The order of the low levels of BeHe₂⁶⁺ (line with spacings R and 3R/2, R = 1 bohr)

Two electrons move in the continuum around fixed nuclei: He(1), Be and He(2) lie on a line in that order, with spacings R and 3R/2, where R = 1. In atomic units Ĥ = h₁ + h₂ + 1/r₁₂, with h = −∇²/2 − 2/r_He(1) − 4/r_Be − 2/r_He(2). Energies omit the nuclear repulsion, 8/1 + 8/1.5 + 4/2.5 ≈ 14.933. The point group is C∞v, of whose rotations about the z axis only multiples of 45° are used to sort the states. Levels are numbered 1¹Σ⁺, 2¹Σ⁺, … in each sector. How much of their order can be proved?

Bounds are rounded outwards (lower ones down, upper ones up). Gaps come from the printed numbers.

The states of h below −1.54 are counted by the eigenvalues above 1 of its Birman–Schwinger kernel. Expanding that in 1950 Sturmians, with a bound on the rest, shows that eigenvalue number 31 is at most 0.981, so there are only 30: 10×σ + 6×π + 3×δ + φ. Gaussian orbitals |i⟩ approximate those, and 6×σ + 3×π + δ more allow for correlation. Bounds on their residuals prove h ≥ Σ eᵢ|i⟩⟨i| − 1.54(1 − P), where P projects on all 44. These are the main ones used below, with their radius about the centre of charge, their mean inverse distance from each kind of centre (which shows where they sit) and their e:

orbital | √⟨r²⟩ | ⟨1/r_He(1)⟩ | ⟨1/r_Be⟩ | ⟨1/r_He(2)⟩ | e
1σ | 0.462 | 1.04 | 3.98 | 0.66 | −11.362
2σ | 1.17 | 2.12 | 1.20 | 0.58 | −6.327
3σ | 1.36 | 0.67 | 0.96 | 1.79 | −5.545
1π | 1.12 | 0.84 | 1.19 | 0.59 | −4.716
4σ | 1.5 | 0.64 | 0.99 | 0.98 | −3.844
2π | 1.7 | 0.67 | 0.70 | 0.69 | −3.193
5σ | 1.8 | 0.88 | 0.88 | 0.68 | −3.125
6σ | 2.3 | 0.77 | 0.66 | 0.45 | −2.721

Without repulsion a configuration has its bare energy, the sum of its e. A state with an electron outside P is only known to lie above −11.362 − 1.54 = −12.902, a ceiling on every bound from these orbitals. Bazley's projection restores part of the repulsion: by Cauchy–Schwarz, 1/r₁₂ is at least the operator that is (Q r₁₂ Q)⁻¹ on a set Q of configurations and 0 elsewhere, so that replacement lowers every level. Here Q holds all 1936 products, and the true Ĥ in the same space gives upper bounds (17 s). Each gap is relative to the level's distance below the one-electron ion at −11.357.

level | leading configuration (uncertified) | its bare energy | lower | upper | gap
1¹Σ⁺ | (1σ)² 98% | −11.362 − 11.362 = −22.724 | −20.583 | −20.382 | 2.2%
1³Σ⁺ | 1σ 2σ 98% | −11.362 − 6.327 = −17.689 | −16.717 | −16.697 | 0.37%
2¹Σ⁺ | 1σ 2σ 92% | −11.362 − 6.327 = −17.689 | −16.566 | −16.518 | 0.93%
2³Σ⁺ | 1σ 3σ 98% | −11.362 − 5.545 = −16.907 | −16.152 | −16.133 | 0.40%
3¹Σ⁺ | 1σ 3σ 91% | −11.362 − 5.545 = −16.907 | −16.055 | −16.002 | 1.1%
1³Π | 1σ 1π 98% | −11.362 − 4.716 = −16.078 | −15.101 | −15.080 | 0.56%
1¹Π | 1σ 1π 95% | −11.362 − 4.716 = −16.078 | −14.991 | −14.946 | 1.3%
3³Σ⁺ | 1σ 4σ 97% | −11.362 − 3.844 = −15.206 | −14.440 | −14.417 | 0.75%
4¹Σ⁺ | 1σ 4σ 92% | −11.362 − 3.844 = −15.206 | −14.362 | −14.312 | 1.7%
2³Π | 1σ 2π 97% | −11.362 − 3.193 = −14.555 | −13.907 | −13.888 | 0.75%
2¹Π | 1σ 2π 97% | −11.362 − 3.193 = −14.555 | −13.902 | −13.881 | 0.83%
4³Σ⁺ | 1σ 5σ 90% | −11.362 − 3.125 = −14.487 | −13.776 | −13.752 | 1.0%
5¹Σ⁺ | 1σ 5σ 84% | −11.362 − 3.125 = −14.487 | −13.723 | −13.682 | 1.8%
5³Σ⁺ | 1σ 6σ 95% | −11.362 − 2.721 = −14.083 | −13.552 | −13.531 | 0.97%

The same calculation puts every other level at −13.507 or above, so exactly 5·1 + 2·2 + 5·3 + 2·6 = 36 states lie lower, counting each level's spin and spatial degeneracy. The proved order is 1¹Σ⁺ < 1³Σ⁺ < 2¹Σ⁺ < 2³Σ⁺ < 3¹Σ⁺ < 1³Π < 1¹Π < 3³Σ⁺ < 4¹Σ⁺ < {2³Π, 2¹Π} < 4³Σ⁺ < 5¹Σ⁺ < 5³Σ⁺, with overlapping enclosures in braces.

Separate Temple–Lehmann bounds with correlated Gaussians narrow 1¹Σ⁺ to [−20.3944474, −20.3944274], 1³Σ⁺ to [−16.700739, −16.699893], 2¹Σ⁺ to [−16.52375, −16.52338], 3¹Σ⁺ to [−16.00850, −16.00785] and 1³Π to [−15.083909, −15.083207].

Where one configuration makes up at least half of both a triplet and a singlet of the same symmetry, the best of these enclosures test Hund's rule. The means are those of the pure configuration in each spin:

configuration | levels | ⟨r₁₂⟩ | ⟨1/r₁₂⟩ | singlet − triplet | lower level
1σ 2σ | 1³Σ⁺, 2¹Σ⁺ | 1.14, 1.04 | 1.01, 1.25 | [0.176143, 0.177359] | triplet
1σ 3σ | 2³Σ⁺, 3¹Σ⁺ | 1.45, 1.43 | 0.780, 0.910 | [0.12450, 0.14415] | triplet
1σ 1π | 1³Π, 1¹Π | 1.14, 1.05 | 1.04, 1.24 | [0.092207, 0.137909] | triplet
1σ 4σ | 3³Σ⁺, 4¹Σ⁺ | 1.47, 1.45 | 0.805, 0.942 | [0.055, 0.128] | triplet
1σ 2π | 2³Π, 2¹Π | 1.67, 1.67 | 0.690, 0.702 | [−0.014, 0.026] | undecided
1σ 5σ | 4³Σ⁺, 5¹Σ⁺ | 1.65, 1.62 | 0.791, 0.902 | [0.029, 0.094] | triplet